A ground-state bootstrap for a spin-½ chain with YIY, YXY, XZ and ZZ terms

Each site n ∈ ℤ has a spin ½, with Pauli matrices Xₙ, Yₙ, Zₙ, and

H = Σₙ [−YₙYₙ₊₂ − YₙXₙ₊₁Yₙ₊₂ + 0.75 XₙZₙ₊₁ + 0.5 ZₙZₙ₊₁].

Without a trial state, bound ⟨YₙXₙ₊₁Yₙ₊₂⟩ and the energy per site, e, in every translation-invariant ground state.

Bounds are rounded outwards (lower ones down, upper ones up). Widths and percentages come from the printed bounds.

A ground state is stationary and no local operator A can lower its energy, so ⟨[H, A]⟩ = 0 and ⟨A†[H, A]⟩ ≥ 0. Here

[H, Xₙ] = 2i(0.75Xₙ₋₁Yₙ + 0.5Zₙ₋₁Yₙ + 0.5YₙZₙ₊₁ + Yₙ₋₂Zₙ + ZₙYₙ₊₂ + Yₙ₋₂Xₙ₋₁Zₙ + ZₙXₙ₊₁Yₙ₊₂),
[H, Yₙ] = 2i(−0.75Xₙ₋₁Xₙ − 0.5Zₙ₋₁Xₙ − 0.5XₙZₙ₊₁ + 0.75ZₙZₙ₊₁ − Yₙ₋₁ZₙYₙ₊₁),
[H, Zₙ] = 2i(−0.75YₙZₙ₊₁ − Yₙ₋₂Xₙ − XₙYₙ₊₂ − Yₙ₋₂Xₙ₋₁Xₙ + Yₙ₋₁YₙYₙ₊₁ − XₙXₙ₊₁Yₙ₊₂).

A semidefinite program over locally translation-invariant density matrices on four spins gives only ⟨YₙXₙ₊₁Yₙ₊₂⟩ ≥ −1. Each line adds one equation, or the real part of one inequality, rescaled and with its strings translated to the origin. It was picked for its gain and brevity, from up to 12 violated ones tried at that step. Its value at the previous optimum and the program's new bound follow.
- A = Z₁: ⟨3X₁Z₂ − 8Y₁Y₃ − 12Y₁X₂Y₃⟩ ≤ 0 (was 12.00), and now ⟨YₙXₙ₊₁Yₙ₊₂⟩ ≥ −0.557.
- A = 2Y₁ + iZ₁ − iZ₁Z₂: ⟨6X₁ + 12Z₁ − 33X₁Z₂ − 16Z₁Z₂ + 8Y₁Y₃ + 36Y₁X₂Y₃ − 8Y₁Z₂Y₃ − 8Y₁Y₃Z₄ − 8Y₁X₂Y₃Z₄⟩ ≥ 12 (was −16.00), and now ⟨YₙXₙ₊₁Yₙ₊₂⟩ ≥ −0.388.
- A = Y₁ + 2iZ₁: ⟨6Z₁ − 9X₁Z₂ − 2Z₁Z₂ + 8Y₁Y₃ + 26Y₁X₂Y₃⟩ ≥ 0 (was −1.82), and now ⟨YₙXₙ₊₁Yₙ₊₂⟩ ≥ −0.364.
- A = X₁ + 2Z₁ − Z₂: ⟨3X₁X₂ − 7X₁Z₂ + 2Z₁X₂ + Z₁Z₂ + 24Y₁Y₃ − 8X₁Y₂Y₃ + 34Y₁X₂Y₃ − 8Y₁Y₂X₃ − 4Y₁Z₂Y₃ + 4Z₁Y₂Y₃⟩ ≥ 0 (was −4.56), and now ⟨YₙXₙ₊₁Yₙ₊₂⟩ ≥ −0.361.

Starting afresh from e ≤ 1.577:
- A = 2X₁ + X₁X₂: ⟨9X₁Z₂ + 10Z₁Z₂ − 32Y₁Y₃ + 6X₁Z₂X₃ − 32Y₁X₂Y₃ + 4Z₁Z₂X₃ − 8Y₁Y₃X₄ − 8Y₁X₂Y₃X₄⟩ ≤ 0 (was 57.41), and now e ≤ 0.606.
- A = X₁ − 2iY₁Z₂: ⟨39X₁Z₂ + 20Z₁Z₂ + 12X₁Z₃ − 40Y₁Y₃ + 8Z₁Z₃ − 16X₁Y₂Y₃ − 40Y₁X₂Y₃⟩ ≤ −8 (was 40.45), and now e ≤ 0.244.
- A = X₁ − X₁X₂: ⟨9X₁Z₂ + 8Z₁Z₂ − 16Y₁Y₃ − 6X₁Z₂X₃ − 16Y₁X₂Y₃ − 4Z₁Z₂X₃ + 8Y₁Y₃X₄ + 8Y₁X₂Y₃X₄⟩ ≤ 0 (was 13.73), and now e ≤ 0.124.
No short condition was found that clearly improves ⟨YₙXₙ₊₁Yₙ₊₂⟩ ≤ 1.

The state may be averaged over complex conjugation and over the Pauli strings that commute with H, which settles many equations. With the remaining ones that fit the window (for single strings A within it), and the inequalities of all A on k adjacent spins, the bounds are as follows. Widths are those of e, relative to the estimate |e| ≈ 1.44267 from the trial state below.

spins | k | equations | ⟨YₙXₙ₊₁Yₙ₊₂⟩ | e | width / |e| | time
3 | 1 | 1 | −0.415 to 1 | −1.783 to 0.084 | 129% | 0.08 s
4 | 2 | 6 | −0.221 to 1 | −1.500 to −0.387 | 77% | 0.1 s
5 | 3 | 28 | 0.092 to 0.845 | −1.487 to −0.769 | 50% | 2 s
6 | 3 | 120 | 0.132 to 0.807 | −1.487 to −0.797 | 48% | 22 s

A matrix-product state of bond dimension 32 has ⟨YₙXₙ₊₁Yₙ₊₂⟩ = 0.5922 and proves e ≤ −1.44267. On five spins:

conditions | ⟨YₙXₙ₊₁Yₙ₊₂⟩
equations only | −0.868 to 0.849
equations, k = 1 | −0.312 to 0.849
equations, k = 2 | −0.163 to 0.849
equations, k = 3 | 0.092 to 0.845
e ≤ −1.44267 only | 0.425 to 0.818
equations, k = 3, e ≤ −1.44267 | 0.526 to 0.720

The interval from commutators, of width 0.753, is 1.9 times wider than the one from the trial energy, of width 0.393. On five spins positivity alone gives e ≥ −1.487, and commutators add nothing to these digits. Without a trial state, the best bounds are 0.132 ≤ ⟨YₙXₙ₊₁Yₙ₊₂⟩ ≤ 0.807 and −1.487 ≤ e ≤ −0.797. They come from the first table's row for six spins. The programs' certificates are not printed.